Weighted cluster bounds for the Kondo lattice model on the triangular lattice at n = 3/4

Spin-½ electrons move on an infinite two-dimensional lattice. Each site i also has a localized spin ½, labelled i′. The bond vectors, in the lattice basis, are (1,0), (0,1), (1,1). Each site has six bonds.

  H = −Σ_bonds t T_ij + Σ_sites J_K S_i·S_i′,

with T_ij = Σ_σ (c†_iσ c_jσ + h.c.), n_i = n_i↑ + n_i↓ and S_i the spin at i. Here t = 1 and J_K = 6. There are n = 3/4 electrons per site, and e is the ground-state energy per site. How well do clusters of 2 to 5 sites, and stars, bound e from below?

Bounds are rounded outwards (lower ones down, upper ones up), and levels are rounded down unless marked “about”. Unless stated otherwise, gaps and percentages come from the printed numbers.

Single bonds. Sharing each site's terms equally among its bonds writes H as a sum of two-site operators h.
  3 per cell: h = −T_12 + (S_1·S_1′ + S_2·S_2′). With N = 0 to 4 electrons the lowest levels are 0, −0.25 − 0.5√7 ≥ −1.5729, −2.3074, −0.25 − 0.5√7 ≥ −1.5729 and 0.
A bond holds N = 3/2 on average, and the cheapest mixture has N = 1 and 2, with weights 1/2 and 1/2, so e ≥ 3 × [1/2 × (−1.5729) + 1/2 × (−2.3074)] ≥ −5.8205.

Stars. Give each site its own terms, with μ = −3, and half of each of its bonds. Its neighbours then enter through a single orbital 2, with hopping ½√(Σt²).
  Σt² = 6 × 1², so h = −√1.5 T_12 + 6 S_1·S_1′ + 3 n_1, with lowest levels 0, −0.75 − 0.25√33 ≥ −2.1862, −2.0736, 2.25 − 0.25√249 ≥ −1.6950 and 6 for N = 0 to 4.
So e ≥ −2.1862 − 3 × 0.75 = −4.4362.

Upper bounds come from trial states. Uncorrelated sites, filled at random so as to minimize just the on-site terms, have energy −3.375. A Fermi sea among frozen local spins (hardly any net spin) gives e ≤ −2.4812. Separate strips holding 2/3 of the bonds, in matrix-product states of bond dimension 120, give e ≤ −3.8449. A gap is the distance from a lower bound to −3.8449, relative to the energy −3.375 + 3.8449 = 0.4699 gained over the uncorrelated sites.

Anderson's clusters. Averaging a ground state over the lattice's symmetries keeps its energy and gives equivalent terms equal means. So if a cluster operator h has the same total coefficient, for each type of term, as one cell of H − μ Σ n_i, then e − 0.75μ = ⟨h⟩, which is at least the lowest level λ of h over all sectors of particle number and Sᶻ. Each bound has its own best μ, and a cluster's means refer to a mixture of the lowest states of h with the right density. The table gives the lower bound on e when each total is shared equally, and when the shares are optimized. Sites are named by position, so 10 is the site at (1,0).
row | sites | shape | bonds | largest sector | equal weights | optimized | gap | seconds
(a) | 00 01 11 | triangle | 3 | 56 | −4.9348 | −4.9348 | 232% | <0.1
(b) | 00 01 10 11 | two triangles | 5 | 346 | −4.6727 | −4.6560 | 173% | 0.2
(c) | 00 01 02 11 12 | three triangles | 7 | 2252 | −4.5307 | −4.4595 | 131% | 2
No row reaches the star bound.

Number the sites as listed, from 1. Row (b) has bonds 12 13 14 24 34. Its optimized weights, at μ = −2.51, round to
  h = −2.26(T_12 + T_13 + T_24 + T_34)/4 − 0.74 T_14 + 3.77(S_1·S_1′ + S_4·S_4′)/2 + 2.23(S_2·S_2′ + S_3·S_3′)/2 + 1.7(n_1 + n_4)/2 + 0.81(n_2 + n_3)/2.
With 0, 1, 2, … electrons the lowest levels are about 0.00, −1.73, −2.51, −2.773, −2.769, −1.56, −0.26, 2.16, 5.02. The proved minimum gives e ≥ −2.7735 − 2.51 × 0.75 = −4.6560.

Row (c) has bonds 12 14 23 24 25 35 45. In its certificate, at μ = −3.27, h is the sum over rows of the coefficient times the average of the operators.
operators | equal share | mean at equal shares (uncertified) | optimized coefficient, rounded
T_ij, total −3:
  T_12, T_23 | 2/7 | 0.67 | −0.99
  T_14, T_35 | 2/7 | 0.56 | −0.5
  T_24, T_25 | 2/7 | 0.70 | −1.18
  T_45 | 1/7 | 0.54 | −0.33
S_i·S_i′, total 6:
  S_1·S_1′, S_3·S_3′ | 2/5 | −0.54 | 1.32
  S_2·S_2′ | 1/5 | −0.17 | 2.43
  S_4·S_4′, S_5·S_5′ | 2/5 | −0.47 | 2.25
n_i, total 3.27:
  n_1, n_3 | 2/5 | 0.83 | 0.73
  n_2 | 1/5 | 0.49 | 1.33
  n_4, n_5 | 2/5 | 0.80 | 1.21
The levels are about 0.00, −1.41, −1.84, −2.006, −2.008, −1.91, −1.05, −0.10, 1.31, 3.03, 6.54. The proved minimum gives e ≥ −2.0082 − 3.27 × 0.75 = −4.4607. A separate certificate, not shown, has less rounded coefficients, and its own minimum over all particle numbers gives −4.4595. Equal weights let ⟨S_2·S_2′⟩ exceed ⟨S_1·S_1′⟩ by 0.37, and the optimum brings both to about −0.45.

Reweighting (c) gains 0.0712, or 10% of its gap at equal weights. By the unrounded bounds of separate runs, reweighting only S_i·S_i′ gives 43% of that gain, only n_i gives 25% and only T_ij gives 10%. Reweighting all but S_i·S_i′ gives 25%, all but n_i gives 52% and all but T_ij gives 59%.

The gap 0.6146 of (c) splits among the terms of H by the difference of their uncertified means:
term | coefficient per site | mean in the bound | in the best trial state | part of the gap
T_ij | −3 | 0.5774 | 0.2272 | 1.051
S_i·S_i′ | 6 | −0.4545 | −0.5272 | −0.436

Result: −4.4362 ≤ e ≤ −3.8449, a gap of 126%. The lower bound comes from the stars, as worked above.